Exactly solvable pieces for the spin-1/2 Heisenberg model on a bond-depleted face-centred cubic lattice, J = (1/3, 1, 1)

Spins 1/2 sit on an infinite face-centred cubic lattice with 1/6 of its bonds removed. Its 3D cell has three sites (A1 to A3), and A2(0,−1,0) is A2 shifted by (0,−1,0) cells. Each cell's 15 bonds form three symmetry classes:
class 1, J₁ = 1/3: A1–A2, A1–A2(0,−1,0), A1–A3(−1,0,1), A1–A3(0,−1,1), A2–A3, A2–A3(−1,0,0) (making a connected net)
class 2, J₂ = 1: A1–A1(1,0,0), A2–A2(1,−1,0), A3–A3(0,1,0) (making chains)
class 3, J₃ = 1: A1–A1(0,1,0), A1–A1(1,−1,0), A2–A2(1,0,0), A2–A2(0,1,0), A3–A3(1,0,0), A3–A3(1,−1,0) (making sheets)
H = Σ J Sᵢ·Sⱼ counts each bond once, with ħ = 1. Bound the ground-state energy per site, e.

Decimal bounds are rounded outwards (lower ones down, upper ones up). Gaps and percentages come from the printed numbers.

Let cₖ be the mean of ⟨S·S⟩ over class k. The classes have 2, 1 and 2 bonds per site, so e = (2/3)c₁ + c₂ + 2c₃. An operator inequality on a small piece, averaged over its symmetry copies, constrains c₁, c₂ and c₃ in any state. Minimizing e under such constraints gives a lower bound. A piece's sites are numbered as listed, and a sum of spins shares its letter with its quantum number.

Single bonds allow −3/4 ≤ c₁, c₂, c₃ ≤ 1/4, so e ≥ −11/4, with the optimum c = (−3/4, −3/4, −3/4).

Stars.
(a) On the six-arm star {A1, A1(1,0,0), A1(−1,0,0), A1(0,1,0), A1(0,−1,0), A1(1,−1,0), A1(−1,1,0)}, K = S₂+…+S₇ and T = S₁+K give S₁·K = (1/2)T(T+1) − (1/2)K(K+1) − 3/8, with minimum −2 at (K, T) = (3, 5/2) (next −3/2 at (2, 3/2), then −1 at (1, 1/2)). Its bonds 1–2, 1–3 (class 2) and 1–4, 1–5, 1–6, 1–7 (class 3) give 2c₂ + 4c₃ ≥ −2, which the last optimum's −9/2 violates.
(b) On the ten-arm star {A1, A2, A1(1,0,0), A1(−1,0,0), A1(0,1,0), A1(0,−1,0), A2(0,−1,0), A1(1,−1,0), A1(−1,1,0), A3(−1,0,1), A3(0,−1,1)}, K = S₂+…+S₁₁ and T = S₁+K give S₁·K = (1/2)T(T+1) − (1/2)K(K+1) − 3/8, with minimum −3 at (K, T) = (5, 9/2) (next −5/2 at (4, 7/2), then −2 at (3, 5/2)). Its bonds 1–2, 1–7, 1–10, 1–11 (class 1), 1–3, 1–4 (class 2) and 1–5, 1–6, 1–8, 1–9 (class 3) give 4c₁ + 2c₂ + 4c₃ ≥ −3, which the last optimum's −15/2 violates.
By (a) and (b), e = (1/3)(2c₂ + 4c₃) + (1/6)(4c₁ + 2c₂ + 4c₃) ≥ −2/3 − 1/2 = −7/6, now at c = (−1/4, −1/4, −3/8).

Simplices.
(c) On the triangle {A1, A1(1,0,0), A1(0,1,0)}, T = S₁+S₂+S₃ gives S₁·S₂ + S₁·S₃ + S₂·S₃ = (1/2)T(T+1) − 9/8, with minimum −3/4 at T = 1/2 (next 3/4 at 3/2). Its bonds 1–2 (class 2) and 1–3, 2–3 (class 3) give c₂ + 2c₃ ≥ −3/4, which the last optimum's −1 violates.
(d) The triangle {A1, A2, A1(0,1,0)} has the levels of (c). Its bonds 1–2, 2–3 (class 1) and 1–3 (class 3) give 2c₁ + c₃ ≥ −3/4, which the last optimum's −7/8 violates.
The new optimum also rests on a piece of an earlier kind.
(e) The six-arm star {A1, A2, A1(1,0,0), A1(−1,0,0), A2(0,−1,0), A3(−1,0,1), A3(0,−1,1)} has the levels of (a). Its bonds 1–2, 1–5, 1–6, 1–7 (class 1) and 1–3, 1–4 (class 2) give 4c₁ + 2c₂ ≥ −2, which the last optimum's −3/2 satisfies.
By (e), (c) and (d), e = (1/18)(4c₁ + 2c₂) + (8/9)(c₂ + 2c₃) + (2/9)(2c₁ + c₃) ≥ −1/9 − 2/3 − 1/6 = −17/18, now at c = (−7/24, −5/12, −1/6).

Complete multipartite pieces gain nothing, as c = (−7/24, −5/12, −1/6) still satisfies all 8 inequalities kept for these pieces, which aren't listed here.

Pieces with weighted inner bonds.
(f) On the 7-site piece {A1, A1(1,0,0), A1(−1,0,0), A2, A2(0,−1,0), A3(−1,0,1), A3(0,−1,1)}, K = S₄+S₅, L = S₆+S₇, M = S₂+S₃+K+L and T = S₁+M give 2S₁·M + S₆·S₇ + S₄·S₅ = T(T+1) − M(M+1) + (1/2)L(L+1) + (1/2)K(K+1) − 9/4, with minimum −7/2 at (K, L, M, T) = (0, 0, 1, 1/2), (0, 1, 2, 3/2) and (1, 1, 3, 5/2) (next −5/2 at (0, 1, 1, 1/2) and (1, 1, 2, 3/2)), up to swapping like groups of sites. Its bonds 1–4, 1–5, 1–6, 1–7 (class 1), 1–2, 1–3 (class 2) and 4–5, 6–7 (class 3), counted with their weights, give 8c₁ + 4c₂ + 2c₃ ≥ −7/2, which the last optimum's −13/3 violates.
(g) On the three-triangle windmill {A1, A1(1,0,0), A1(0,1,0), A1(−1,0,0), A1(−1,1,0), A1(0,−1,0), A1(1,−1,0)}, K = S₂+S₃, L = S₄+S₅, M = S₆+S₇, N = K+L+M and T = S₁+N give 2S₁·N + S₆·S₇ + S₄·S₅ + S₂·S₃ = T(T+1) − N(N+1) + (1/2)M(M+1) + (1/2)L(L+1) + (1/2)K(K+1) − 3, with minimum −13/4 at (K, L, M, N, T) = (0, 0, 1, 1, 1/2), (0, 1, 1, 2, 3/2) and (1, 1, 1, 3, 5/2) (next −9/4), up to swapping like groups of sites. Its bonds 1–2, 1–4, 6–7 (class 2) and 1–3, 1–5, 1–6, 1–7, 2–3, 4–5 (class 3), counted with their weights, give 5c₂ + 10c₃ ≥ −13/4, which the last optimum's −15/4 violates.
(h) On the four-triangle windmill {A1, A2, A1(0,1,0), A1(0,−1,0), A2(0,−1,0), A1(1,−1,0), A3(0,−1,1), A1(−1,1,0), A3(−1,0,1)}, K = S₂+S₃, L = S₄+S₅, M = S₆+S₇, N = S₈+S₉, P = K+L+M+N and T = S₁+P give 2S₁·P + S₈·S₉ + S₆·S₇ + S₄·S₅ + S₂·S₃ = T(T+1) − P(P+1) + (1/2)N(N+1) + (1/2)M(M+1) + (1/2)L(L+1) + (1/2)K(K+1) − 15/4, with minimum −4 at (K, L, M, N, P, T) = (0, 0, 0, 1, 1, 1/2), (0, 0, 1, 1, 2, 3/2), (0, 1, 1, 1, 3, 5/2) and (1, 1, 1, 1, 4, 7/2) (next −3), up to swapping like groups of sites. Its eight class-1 and four class-3 bonds, counted with their weights, give 12c₁ + 8c₃ ≥ −4, which the last optimum's −29/6 violates.
By (f), (g) and (h), e = (2/51)(8c₁ + 4c₂ + 2c₃) + (43/255)(5c₂ + 10c₃) + (1/34)(12c₁ + 8c₃) ≥ −7/51 − 559/1020 − 2/17 = −273/340, now at c = (−39/170, −23/68, −53/340).

Trial states give upper bounds.
Point the spins in a plane, with A1 at 0°, A2 at 120°, A3 at 0°, and turn them by 120°, 240° and 0° per cell along the three axes. Then c₁ = (1/4)cos 120°, c₂ = (1/4)cos 120° and c₃ = (1/4)cos 120°, so e ≤ −11/24 < −0.4583.
Put A3 down and A1 and A2 up, reversing with each step along the second axis. Then 4 of 6, 2 of 3 and 4 of 6 bonds are antiparallel, so c = (−1/12, −1/12, −1/12) and e ≤ −11/36 < −0.3055.
On each antiparallel bond of class 2 or 3, with i up and j down, now apply exp(−2iθ SˣᵢSʸⱼ), and write s = sin θ, u = cos θ. These gates commute, and a partner of spin S shortens a site's mean spin by u^(2S). Summing 2S over a site's partners gives m = 4. With g = uᵐ⁻¹, a gated bond's ⟨S·S⟩ is multiplied by gᵢgⱼ + s(gᵢ + gⱼ), and any other's by u^(2S) for each partner that its ends don't share:
  c₁ = −(1/12)u⁸
  c₂ = (1/12)u⁴ − (1/6)u⁶ − (1/3)su³
  c₃ = (1/12)u⁴ − (1/6)u⁶ − (1/3)su³
At s = 0.31, c ≈ (−0.0556, −0.1438, −0.1438) and e ≤ −0.4684.
Or isolate the bonds {A1, A1(0,1,0)}, {A2, A2(0,1,0)} and {A3, A3(0,1,0)}, repeated by (1,0,0), (1,−2,0) and (0,0,1). Rotation-averaged ground states make all other bonds vanish. So e ≤ (−3 × 3/4)/6 = −3/8 = −0.375.

Each row keeps the pieces above it, except in the last column. Gaps run from the exact fractions above to the −0.4684 of the gated state, relative to its magnitude.
pieces added | inequalities kept for these pieces (the strongest for each left side) | e ≥ | gap | e ≥ from these and single bonds
single bonds | 6 | −2.7500 | 487% | −2.7500
stars | 21 | −1.1667 | 149% | −1.1667
simplices | 2 | −0.9445 | 102% | −1.0000
complete multipartite pieces | 8 | −0.9445 | 102% | −1.6667
pieces with weighted inner bonds | 112 | −0.8030 | 71% | −0.8030
The last column also rests on:
  4c₃ ≥ −2, from equal weights on the square {A1, A1(1,0,0), A1(0,1,0), A1(1,−1,0)} (opposite corners first)
  2c₂ + 2c₃ ≥ −2, from equal weights on the square {A1, A1(0,1,0), A1(1,0,0), A1(−1,1,0)} (opposite corners first)
  2c₁ + 2c₂ + 2c₃ ≥ −5/2, from equal weights on the complete bipartite graph of 2 + 3 sites {A1, A1(0,1,0), A2, A1(1,0,0), A1(−1,1,0)}
  for simplices, e = (1/6)c₂ + (5/6)(c₂ + 2c₃) + (1/3)(2c₁ + c₃) ≥ −1/8 − 5/8 − 1/4 = −1
  for complete multipartite pieces, e = (1/4)(4c₃) + (1/6)(2c₂ + 2c₃) + (1/3)(2c₁ + 2c₂ + 2c₃) ≥ −1/2 − 1/3 − 5/6 = −5/3
Of the inequalities kept in all rows together, 132 aren't printed above, as no bound in the table needs them.

So −0.8030 ≤ e ≤ −0.4684. The gated state leaves slack 2.1924 in (f), 1.0930 in (g) and 2.1824 in (h). Multiplied by 2/51, 43/255 and 1/34, that is 26%, 55% and 19% of the gap of 0.3346. With e ≤ −0.4684, single bonds and the lettered inequalities force c₁ ≥ −0.323; −0.450 ≤ c₃ ≤ 0.177.